An acceptor in a cubic valence band

The Luttinger parameters are γ₁ = 1, γ₂ = 0.05 and γ₃ = 0.4. With spin-3/2 matrices J, in effective atomic units, H = 0.5625p² − 0.05Σ_a p_a²J_a² − 0.4Σ_(a<b) p_ap_b(J_aJ_b + J_bJ_a) − 1/r. Enclose E, the lowest level with F_z = L_z + J_z ≡ 1/2 mod 4 and even parity, in the 3D continuum.

Bounds, including intermediate ones, are rounded outwards (lower ones down, upper ones up). Gaps and percentages come from the printed numbers.

The bands' inverse masses are 0.9 and 1.1 along [001], and 0.2 and 1.8 along [111]. The kinetic energy is ½p·Gp for a 12×12 matrix G, whose symmetric choice has eigenvalues −0.2083 (×4), 1.008 (×4), 2.1 (×2) and 2.3 (×2). The momenta commute, so −0.72iε_abc J_c + 0.47iε_abc J_c³ can be added to G_ab for free, which makes them 0.1920 (×4), 0.2043 (×4), 2.29875 (×2) and 2.90875 (×2).

The kinetic energy is at least 0.0955p², and the sector's lowest Coulomb level has n = 1, so E ≥ −1/(2·0.191·1²) ≥ −2.6179. From above, the trial function e^(−λr) with nℓ, m, spin = 1s, 0, 1/2 has ⟨H⟩ = 0.5λ² − λ, and λ = 1 gives E ≤ −0.5.

To prove E ≥ ε, show that H − ε has no negative eigenvalue. For a share t of the kinetic energy, write H − ε = [t(p² + λ²)/2 − 1/r] + W. The bracket is diagonal in the Sturmians, which are Coulomb functions with the common exponent λ and ⟨1/r⟩ = 1. Its entries are tλn − 1, with n = radial nodes + ℓ + 1, so only the first few are negative. W is a sum of squares ‖Xψ‖². Projecting each Xψ on a few Sturmians can only lower it, and leaves a finite matrix (Bazley–Fox).

Take t = 0.19, λ = 3.6 and ε = −1.2313, so that W = ½p·(G − 0.19)p + 0.0001. Drop the last term, which is positive. Let c₁ to c₈ be ψ's coefficients on (nℓ, m, spin) = (1s, 0, 1/2), (2s, 0, 1/2), (3s, 0, 1/2), (3d, 2, −3/2), (3d, 1, −1/2), (3d, 0, 1/2), (3d, −1, 3/2), (3d, −2, −3/2). The bracket is nonnegative on all others, and on these it gives
  −0.316c₁² + 0.368c₂² + 1.052c₃² + 1.052c₄² + 1.052c₅² + 1.052c₆² + 1.052c₇² + 1.052c₈².
Projected on n ≤ 2, the term in p·(G − t)p adds
  1.094(c₁ − (√3/3)c₃ + (10√3/27)c₄ − (10√6/243)c₆ + 1.140c₇ − (70√3/243)c₈)²
  + 2.009(c₄ − (19√3/47)c₅ + 0.3203c₆ − 0.3982c₇ + 0.1742c₈)²
  + 0.2468(c₅ − 2.239c₆ + 0.5726c₇ + 0.9930c₈)²
  + 0.09392(c₆ − 0.06934c₇ − 0.6808c₈)²
  + 0.04650(c₇ − 0.3804c₈)²
  + 0.009960(c₈)².
The sum has the diagonal 0.778, 0.368, 1.42, 3.51, 2.28, 2.60, 2.92, 1.69. Eliminating c₈ down to c₁ gives the pivots 1.69, 2.68, 2.20, 1.83, 2.57, 1.18, 0.368, 0.017. With no negative pivots, E ≥ −1.2313.

Now every square is projected on n ≤ N + 1 and ℓ ≤ max ℓ + 1. The upper bound is Rayleigh–Ritz's on n ≤ N, with its own λ, and both are checked in interval arithmetic.
N | max ℓ | functions | λ | t | lower | upper | gap/binding | seconds, given λ
1 | 0 | 1 | 3.5 | 0.19 | −1.23 | −0.50 | 0.88 | 0.1
2 | 1 | 2 | 3.5 | 0.19 | −1.19 | −0.50 | 0.83 | 0.08
3 | 2 | 8 | 3 | 0.19 | −0.924 | −0.761 | 0.20 | 0.1
5 | 4 | 29 | 3 | 0.18 | −0.858 | −0.810 | 0.058 | 0.1
7 | 5 | 59 | 3 | 0.18 | −0.843 | −0.816 | 0.033 | 0.2
10 | 6 | 156 | 4 | 0.1 | −0.8321 | −0.8254 | 0.0081 | 0.3
14 | 7 | 268 | 5 | 0.066 | −0.8296 | −0.8263 | 0.0040 | 0.6
20 | 8 | 640 | 6 | 0.045 | −0.82796 | −0.82730 | 8.0e-4 | 3
The binding energy obeys 0.82730 ≤ −E ≤ 0.82796, and relative gaps use its lower end. The earlier lower bounds fall short of the best upper one by 216% (G's least eigenvalue) and 49% (the worked projection).

Keeping only the lowest angular momenta, at N = 14 and the same λ, with t searched afresh:
max ℓ | its weight in ψ at N = 20 (uncertified) | lower | upper
0 | 0.7869 | −1.24 | −0.49
2 | 0.1961 | −0.885 | −0.783
4 | 0.0146 | −0.8363 | −0.8180

The best Ritz function's moments (uncertified), with the first trial's in brackets, are ⟨1/r⟩ ≈ 1.65 (1.00), ⟨r⟩ ≈ 0.979 (1.50), ⟨p²⟩ ≈ 4.21 (1.00), ⟨J_z⟩ ≈ 0.499 (0.500) and ⟨J_z²⟩ ≈ 0.647 (0.250).

Other levels, bounded the same way:
sector | level | lower | upper | level − E ≥ | ≤
F_z ≡ 3/2 mod 4, even | 1 | −0.8292 | −0.8263 | −0.0019 | 0.0017
F_z ≡ 3/2 mod 4, odd | 1 | −0.33839 | −0.33771 | 0.48891 | 0.49025
F_z ≡ 1/2 mod 4, odd | 1 | −0.33839 | −0.33771 | 0.48891 | 0.49025

Varying a factor on γ₂ and γ₃:
factor | binding at least | at most
0.3 | 0.51634 | 0.51654
0.6 | 0.57485 | 0.57512
0.9 | 0.72502 | 0.72596
1 | 0.82730 | 0.82796